Anticommuting sets for a compass model on a graph of six sites and ten bonds

Each site has a spin ½ with Pauli matrices X, Y, Z, and a string is a product of these. Enclose the lowest eigenvalue E₀ of
  (a) H = Z₁Z₂ − 2Y₁Y₃ + Y₂Y₃ − 2X₂X₄ − 2Z₃Z₄ − 2Z₃Z₅ + X₃X₆ − 2Y₄Y₅ − 2Z₄Z₆ + X₅X₆
  (b) H = −X₁X₂ − Z₁Z₃ − Z₂Z₃ − Y₂Y₄ − X₃X₄ − Y₃Y₅ − X₃X₆ − X₄X₅ − Z₄Z₆ − Z₅Z₆

Bounds are rounded outwards (lower ones down, upper ones up). Percentages come from the rounded numbers as printed.

(a) Giving each term its own lowest eigenvalue, E₀ ≥ −16. These terms anticommute:
  Z₁Z₂ with Y₁Y₃, Y₂Y₃, X₂X₄
  Y₁Y₃ with Z₃Z₄, Z₃Z₅, X₃X₆
  Y₂Y₃ with X₂X₄, Z₃Z₄, Z₃Z₅, X₃X₆
  X₂X₄ with Z₃Z₄, Y₄Y₅, Z₄Z₆
  Z₃Z₄ with X₃X₆, Y₄Y₅
  Z₃Z₅ with X₃X₆, Y₄Y₅, X₅X₆
  X₃X₆ with Z₄Z₆
  Y₄Y₅ with Z₄Z₆, X₅X₆
  Z₄Z₆ with X₅X₆
A sum Σ aP of mutually anticommuting strings squares to Σ a², so it is at least −√(Σ a²). Splitting the terms into such groups,
  −2Y₁Y₃ − 2Z₃Z₅ + X₃X₆ ≥ −√(4 + 4 + 1) = −3
  Y₂Y₃ − 2X₂X₄ − 2Z₃Z₄ ≥ −√(1 + 4 + 4) = −3
  −2Y₄Y₅ + X₅X₆ − 2Z₄Z₆ ≥ −√(4 + 1 + 4) = −3
  Z₁Z₂ ≥ −1
and E₀ ≥ −10.

Putting a = ⟨P⟩ gives Σ⟨P⟩² ≤ 1 on any such set. These inequalities can be added with weights, even where the sets overlap. The weighted sets
  2 × {Z₁Z₂, Y₂Y₃, X₂X₄}
  1 × {Y₂Y₃, X₂X₄, Z₃Z₄}
  2 × {X₂X₄, Z₃Z₄, Y₄Y₅}
  1 × {Y₁Y₃, Z₃Z₄, X₃X₆}
  4 × {Y₁Y₃, Z₃Z₅, X₃X₆}
  1 × {X₂X₄, Y₄Y₅, Z₄Z₆}
  3 × {Y₄Y₅, Z₄Z₆, X₅X₆}
add up to 2⟨Z₁Z₂⟩² + 5⟨Y₁Y₃⟩² + 3⟨Y₂Y₃⟩² + 6⟨X₂X₄⟩² + 4⟨Z₃Z₄⟩² + 4⟨Z₃Z₅⟩² + 5⟨X₃X₆⟩² + 6⟨Y₄Y₅⟩² + 4⟨Z₄Z₆⟩² + 3⟨X₅X₆⟩² ≤ 14. By Cauchy–Schwarz, with each squared coupling divided by its coefficient in that sum,
  ⟨H⟩² ≤ 14·(1/2 + 4/5 + 1/3 + 4/6 + 4/4 + 4/4 + 1/5 + 4/6 + 4/4 + 1/3) = 91,
so E₀ ≥ −√91 ≥ −9.5394.

For an upper bound, take these blocks side by side (unnormalized, with Z = 1 on ↑):
  |↑↑↓⟩ + |↓↑↑⟩ − 7|↓↓↓⟩ on sites 1, 3 and 6, with ⟨Z₁⟩ = ⟨Z₆⟩ = −49/51, ⟨Y₃⟩ = ⟨X₆⟩ = 0, ⟨Z₃⟩ = −47/51, ⟨Y₁Y₃⟩ = 14/51, ⟨X₃X₆⟩ = −14/51
  |↑↑↑⟩ − 5|↑↓↓⟩ − |↓↑↓⟩ on sites 2, 4 and 5, with ⟨Y₂⟩ = ⟨X₅⟩ = 0, ⟨Z₂⟩ = 25/27, ⟨Z₄⟩ = −23/27, ⟨Z₅⟩ = −25/27, ⟨X₂X₄⟩ = ⟨Y₄Y₅⟩ = 10/27
A term's mean is the product of its parts' means in the blocks. This gives ⟨H⟩ = (−49/51)·(25/27) − 2·(14/51) − 2·(10/27) − 2·(−47/51)·(−23/27) − 2·(−47/51)·(−25/27) − 14/51 − 2·(10/27) − 2·(−23/27)·(−49/51) ≤ −8.1082.

Hence −9.5394 ≤ E₀ ≤ −8.1082, a gap of 18% of the trial energy's depth below the spectrum's mean (at 0). Numerically (uncertified) E₀ ≈ −9.0698, so the upper bound has 67% of the slack. In the numerical ground state the sets have Σ⟨P⟩² ≈ 0.97, 0.87, 0.84, 0.94, 0.97, 0.93, 0.88. Equality in the bound would need, among other things, ⟨X₂X₄⟩ ≈ 0.49, ⟨X₅X₆⟩ ≈ −0.49 and ⟨Y₄Y₅⟩ ≈ 0.49, where that state has 0.37, −0.30 and 0.44.

(b) Term by term, E₀ ≥ −10. These terms anticommute:
  X₁X₂ with Z₁Z₃, Z₂Z₃, Y₂Y₄
  Z₁Z₃ with X₃X₄, Y₃Y₅, X₃X₆
  Z₂Z₃ with Y₂Y₄, X₃X₄, Y₃Y₅, X₃X₆
  Y₂Y₄ with X₃X₄, X₄X₅, Z₄Z₆
  X₃X₄ with Y₃Y₅, Z₄Z₆
  Y₃Y₅ with X₃X₆, X₄X₅, Z₅Z₆
  X₃X₆ with Z₄Z₆, Z₅Z₆
  X₄X₅ with Z₄Z₆, Z₅Z₆
Grouping the terms,
  −X₁X₂ − Z₁Z₃ ≥ −√(1 + 1) = −√2
  −Z₂Z₃ − X₃X₄ ≥ −√(1 + 1) = −√2
  −Y₂Y₄ − X₄X₅ − Z₄Z₆ ≥ −√(1 + 1 + 1) = −√3
  −Y₃Y₅ − X₃X₆ − Z₅Z₆ ≥ −√(1 + 1 + 1) = −√3
and E₀ ≥ −2√2 − 2√3 ≥ −6.2926.

The weighted sets
  1 × {X₁X₂, Z₂Z₃, Y₂Y₄}
  1 × {Z₁Z₃, X₃X₄, Y₃Y₅}
  1 × {Y₂Y₄, X₄X₅, Z₄Z₆}
  1 × {Y₃Y₅, X₃X₆, Z₅Z₆}
add up to ⟨X₁X₂⟩² + ⟨Z₁Z₃⟩² + ⟨Z₂Z₃⟩² + 2⟨Y₂Y₄⟩² + ⟨X₃X₄⟩² + 2⟨Y₃Y₅⟩² + ⟨X₃X₆⟩² + ⟨X₄X₅⟩² + ⟨Z₄Z₆⟩² + ⟨Z₅Z₆⟩² ≤ 4. By Cauchy–Schwarz,
  ⟨H⟩² ≤ 4·(1 + 1 + 1 + 1/2 + 1 + 1/2 + 1 + 1 + 1 + 1) = 36,
so E₀ ≥ −6.

For an upper bound, take these blocks side by side:
  2|↑↑↑⟩ + |↑↑↓⟩ + |↓↓↑⟩ + 2|↓↓↓⟩ on sites 1, 2 and 3, with ⟨Y₂⟩ = ⟨Y₃⟩ = 0, ⟨X₃⟩ = ⟨X₁X₂⟩ = 4/5, ⟨Z₁Z₃⟩ = ⟨Z₂Z₃⟩ = 3/5
  5|↑↑↑⟩ + 2|↑↑↓⟩ + 2|↑↓↑⟩ + 2|↑↓↓⟩ + 2|↓↑↑⟩ + 2|↓↑↓⟩ + 2|↓↓↑⟩ + 5|↓↓↓⟩ on sites 4, 5 and 6, with ⟨X₄⟩ = ⟨X₆⟩ = ⟨X₄X₅⟩ = 28/37, ⟨Y₄⟩ = ⟨Y₅⟩ = 0, ⟨Z₄Z₆⟩ = ⟨Z₅Z₆⟩ = 21/37
This gives ⟨H⟩ = −4/5 − 3/5 − 3/5 − (4/5)·(28/37) − (4/5)·(28/37) − 28/37 − 21/37 − 21/37 = −944/185 ≤ −5.1027.

Hence −6 ≤ E₀ ≤ −5.1027, a gap of 18% of the trial energy's depth below the spectrum's mean (at 0). Numerically E₀ ≈ −5.6306, so the upper bound has 59% of the slack. In the ground state the sets have Σ⟨P⟩² ≈ 0.96, 0.89, 0.90, 0.81. Equality in the bound would need, among other things, ⟨Z₂Z₃⟩ ≈ 0.67, ⟨Z₅Z₆⟩ ≈ 0.67 and ⟨X₃X₆⟩ ≈ 0.67, where that state has 0.55, 0.55 and 0.59.